The hyperfine ground state of a manganese ion with 25 nuclei

A spin 3/2, S₁, has H = Σ A S₁·I (model values, MHz) with 1 × ⁵⁵Mn (I = 5/2, A = 50), 2 × ¹⁴N (I = 1, A = 30), 4 × ¹⁴N (I = 1, A = 24), 6 × ¹H (I = 1/2, A = 20) and 12 × ¹⁹F (I = 1/2, A = 15). Bound the lowest energy E₀.

Bounds are rounded outwards (lower ones down, upper ones up), term by term in the sums for δ. Errors come from the printed bounds.

E₀ is at least the sum of the minima of H's parts, and for spins a ≤ b a dot product lies between −a(b+1) and ab. Nucleus by nucleus, E₀ ≥ −50×(3/2)×(5/2 + 1) − 2×30×1×(3/2 + 1) − 4×24×1×(3/2 + 1) − 6×20×(1/2)×(3/2 + 1) − 12×15×(1/2)×(3/2 + 1) = −1027.5.

Call the groups' total spins S₂ to S₆. A star of bonds has no sign problem, so by Perron–Frobenius the ground state has each at its largest size, K = 5/2 for S₂, 2×1 = 2 for S₃, 4×1 = 4 for S₄, 6×1/2 = 3 for S₅ and 12×1/2 = 6 for S₆. Lieb–Mattis gives its total spin, S = |5/2 + 2 + 4 + 3 + 6 − 3/2| = 16. The collinear state gives E₀ ≤ −(3/2)×(50×5/2 + 30×2 + 24×4 + 20×3 + 15×6) = −646.5, and group by group E₀ ≥ −50×(3/2)×(5/2 + 1) − 30×(3/2)×(2 + 1) − 24×(3/2)×(4 + 1) − 20×(3/2)×(3 + 1) − 15×(3/2)×(6 + 1) = −855.

Slice the couplings into nested layers, each with one coupling to a sum of spins S(…):
  20 S₁·S₂ ≥ −20×(3/2)×(5/2 + 1) = −105
  6 S₁·S(2,3) ≥ −6×(3/2)×(9/2 + 1) = −49.5
  4 S₁·S(2,3,4) ≥ −4×(3/2)×(17/2 + 1) = −57
  5 S₁·S(2,3,4,5) ≥ −5×(3/2)×(23/2 + 1) = −93.75
  15 S₁·S(2…6) ≥ −15×(3/2)×(35/2 + 1) = −416.25
So E₀ ≥ −721.5.

Split S₁ into 3 spins 1/2, and minimize each alone. For spin 1/2 and A > 0 the ground state has every group up and the central spin down, mixed with single flip-flops. Its energy is −ΣAK/2 − δ, where the secular equation reads δ = Σ A²K/(2ΣAK + 2δ − A). Here 2ΣAK = 862 and A²K = 50²×5/2 = 6250, 30²×2 = 1800, 24²×4 = 2304, 20²×3 = 1200, 15²×6 = 1350. The right side falls with δ, so upper and lower bounds alternate, starting from half the largest A:
  δ ≤ 25 gives δ ≥ 6250/862 + 1800/882 + 2304/888 + 1200/892 + 1350/897 ≥ 7.25 + 2.04 + 2.59 + 1.34 + 1.5 = 14.72
  δ ≥ 14.72 gives δ ≤ 6250/841.44 + 1800/861.44 + 2304/867.44 + 1200/871.44 + 1350/876.44 ≤ 7.43 + 2.09 + 2.66 + 1.38 + 1.55 = 15.11
  δ ≤ 15.11 gives δ ≥ 6250/842.22 + 1800/862.22 + 2304/868.22 + 1200/872.22 + 1350/877.22 ≥ 7.42 + 2.087 + 2.653 + 1.375 + 1.538 = 15.073
  δ ≥ 15.073 gives δ ≤ 6250/842.146 + 1800/862.146 + 2304/868.146 + 1200/872.146 + 1350/877.146 ≤ 7.422 + 2.088 + 2.654 + 1.376 + 1.54 = 15.08
So E₀ ≥ −3×(862/4 + 15.08) = −691.74.

From above, couple spins of sizes a and b to c (a ⊗ b → c), step by step. In a coupled state Sᵢ acts as gᵢS(X) (projection theorem), with g = 1 at first. Joining X to Y adds the energy G times the product S(X)·S(Y), where G = Σ A gᵢgⱼ over the bonds between them:
  Align S(2…6) to 35/2: g = 4/35 for spin 2, 1/7 for spin 5/2, 6/35 for spin 3, 8/35 for spin 4 and 12/35 for spin 6.
  S₁ with S(2…6), 3/2 ⊗ 35/2 → 16: product (272 − 3.75 − 323.75)/2 = −27.75, G = 50×(1/7) + 30×(4/35) + 24×(8/35) + 20×(6/35) + 15×(12/35) = 862/35, energy −47841/70.
So E₀ ≤ −47841/70, with S = 16.

Diagonalizing 56 states certifies −691.04 ≤ E₀ ≤ −691.03 MHz. Measured from the upper end, and relative to the 44.53 that it gains below the collinear state, the errors are 756% for nuclei, 368% for groups, 68% for layers, 1.6% for δ and 17% for the coupled state. At total Sᶻ = 16, ⟨Sᶻ⟩ ≈ −1.394 for S₁, 2.451 for S₂, 1.985 for S₃, 3.980 for S₄, 2.990 for S₅ and 5.988 for S₆.